Six strictly correlated electrons in a dome-shaped cloud

In continuous three-dimensional space, six electrons have a density ρ ∝ (1 − r²/4)^(3/2) for r < 2. Pairs at distance d repel with w = 1/d. V is the least mean repulsion of any plan, a joint distribution of the 6 positions with density ρ.

Bounds on V are rounded outwards (lower ones down, upper ones up), and percentages come from the printed numbers unless stated otherwise. Each ⟨1/r⟩_k is rounded up.

A simple plan puts electron k in the k-th concentric shell of unit charge, in a random direction. By Newton's theorem it sees the inner ones as central charges, so V ≤ Σ(k − 1)⟨1/r⟩_k ≤ 1·1.14 + 2·0.915 + 3·0.786 + 4·0.687 + 5·0.591 ≤ 11.04.

Upper bounds. The mean number N(r) within r is 1, 2, … at r = 0.767, 1.00, 1.19, 1.36, 1.56. Cut ρ into 2400 thin shells of equal weight, deal them into 400 equally likely configurations, optimize each one's angles and rotate it at random. Placing electrons at N(r) = t, 1 + t, 2 + t, … for 0 < t < 1 gives V ≤ 8.6571, the zigzag t, 2 − t, 2 + t, 4 − t, 4 + t, … gives 8.6182, and annealing the deal gives 8.6137 (7 s).

Lower bounds. Suppose w ≥ g = u(r) + u(r′) + Σ_{l≤L} K_l(r, r′) P_l(cos θ) at all radii and mutual angles θ, where each kernel K_l is positive semidefinite. Summed over all pairs and self-pairs, its term is a sum of squared multipole moments, which average at least those of ρ (zero for l > 0). So V ≥ 5∫ρu + ½∬ρρK₀ − ½Σ∫ρK_l(r, r). A semidefinite program finds g in 18 radial splines, and interval arithmetic checks it everywhere, lowering it slightly where needed. Gaps to the best plan are relative to its repulsion:
L | unknowns | V ≥ | gap | time | g at r = r′ = 1.2
0 | 171 | 6.7489 | 22% | 5 s | 0.417
1 | 342 | 8.4538 | 1.9% | 6 s | 0.582 + 0.222 cos θ
2 | 513 | 8.6024 | 0.13% | 5 s | 0.628 + 0.289 cos θ + 0.077 P₂
3 | 684 | 8.6026 | 0.13% | 6 s | 0.628 + 0.289 cos θ + 0.078 P₂
4 | 855 | 8.6027 | 0.13% | 6 s | 0.628 + 0.289 cos θ + 0.078 P₂
Terms of g under 0.0005 in size are left out.

So 8.6027 ≤ V ≤ 8.6137. What follows is uncertified. In the best plan, multipole fluctuations account for 6% of the unrounded gap (l = 0), 24% (l = 1), 24% (l = 2) and 4% (l = 3). The rest is any other l, w − g on the plan's pairs, and discretization.

The bound's derivative approximates the Kantorovich potential v = δV/δρ; a trap −v would balance the repulsion. The last three columns are averages over the best plan, for an electron at r and for the count within r:
r | N(r) | ρ | v − v(1.8) | r² × outward force | distance to nearest neighbour | count's variance
0.43 | 0.19 | 0.57 | 1.69 | 0.19 | 1.3 | 0.16
0.64 | 0.61 | 0.52 | 1.46 | 0.51 | 1.4 | 0.24
0.8 | 1.12 | 0.47 | 1.25 | 0.84 | 1.4 | 0.32
0.93 | 1.67 | 0.42 | 1.08 | 1.18 | 1.4 | 0.40
1 | 2.00 | 0.39 | 0.983 | 1.38 | 1.4 | 0.17
1.1 | 2.52 | 0.35 | 0.846 | 1.69 | 1.4 | 0.48
1.2 | 3.07 | 0.31 | 0.710 | 1.95 | 1.4 | 0.67
1.3 | 3.64 | 0.27 | 0.577 | 2.20 | 1.5 | 0.70
1.4 | 4.20 | 0.22 | 0.450 | 2.44 | 1.4 | 0.23
1.5 | 4.72 | 0.18 | 0.329 | 2.65 | 1.5 | 0.58
1.7 | 5.56 | 0.089 | 0.104 | 3.05 | 1.7 | 0.26
1.8 | 5.82 | 0.050 | 0 | 3.23 | 1.8 | 0.15

How closely the rounded series for g follow w at r = r′ = 1.2 (rounded and not yet lowered, they can slightly exceed it):
θ | w | L = 1 | L = 2 | L = 4
15° | 3.192 | 0.796 | 0.976 | 0.977
30° | 1.610 | 0.774 | 0.926 | 0.927
45° | 1.089 | 0.739 | 0.852 | 0.852
60° | 0.833 | 0.693 | 0.763 | 0.763
75° | 0.684 | 0.639 | 0.672 | 0.672
90° | 0.589 | 0.582 | 0.590 | 0.589
105° | 0.525 | 0.525 | 0.522 | 0.522
120° | 0.481 | 0.471 | 0.474 | 0.474
150° | 0.431 | 0.390 | 0.426 | 0.426
180° | 0.417 | 0.360 | 0.416 | 0.417

Each program's dual is a relaxed pair distribution. In any plan 6 + 2⟨Σ_{i<j} P_l(cos θ)⟩ is a mean square, but these distributions need to keep it nonnegative only for l ≤ L:
l | L = 1 | L = 2 | L = 4 | plan
1 | 0.1 | 0.1 | 0.1 | 0.1
2 | −7 | 0.2 | 0.2 | 0.1
3 | 14 | 0.8 | 1.1 | 1.0
4 | 12 | 19 | 19 | 18
5 | −1.7 | −0.2 | −0.3 | 1.7
6 | 4 | 6 | 6 | 4

Some of the plan's configurations, as radii and angles from the outermost, with their repulsion before rounding:
1.5 at 0°, 1.4 at 90°, 1.4 at 89°, 1.4 at 168°, 0.96 at 95°, 0.34 at 80°: repulsion 8.58
1.6 at 0°, 1.6 at 94°, 1.2 at 89°, 1.2 at 173°, 0.89 at 89°, 0.50 at 76°: repulsion 8.59
1.8 at 0°, 1.5 at 96°, 1.2 at 89°, 1.1 at 175°, 0.84 at 84°, 0.60 at 74°: repulsion 8.58
1.8 at 0°, 1.6 at 98°, 1.2 at 88°, 1.1 at 176°, 0.80 at 81°, 0.67 at 76°: repulsion 8.56
1.8 at 0°, 1.7 at 99°, 1.1 at 87°, 1.1 at 175°, 0.74 at 79°, 0.73 at 79°: repulsion 8.55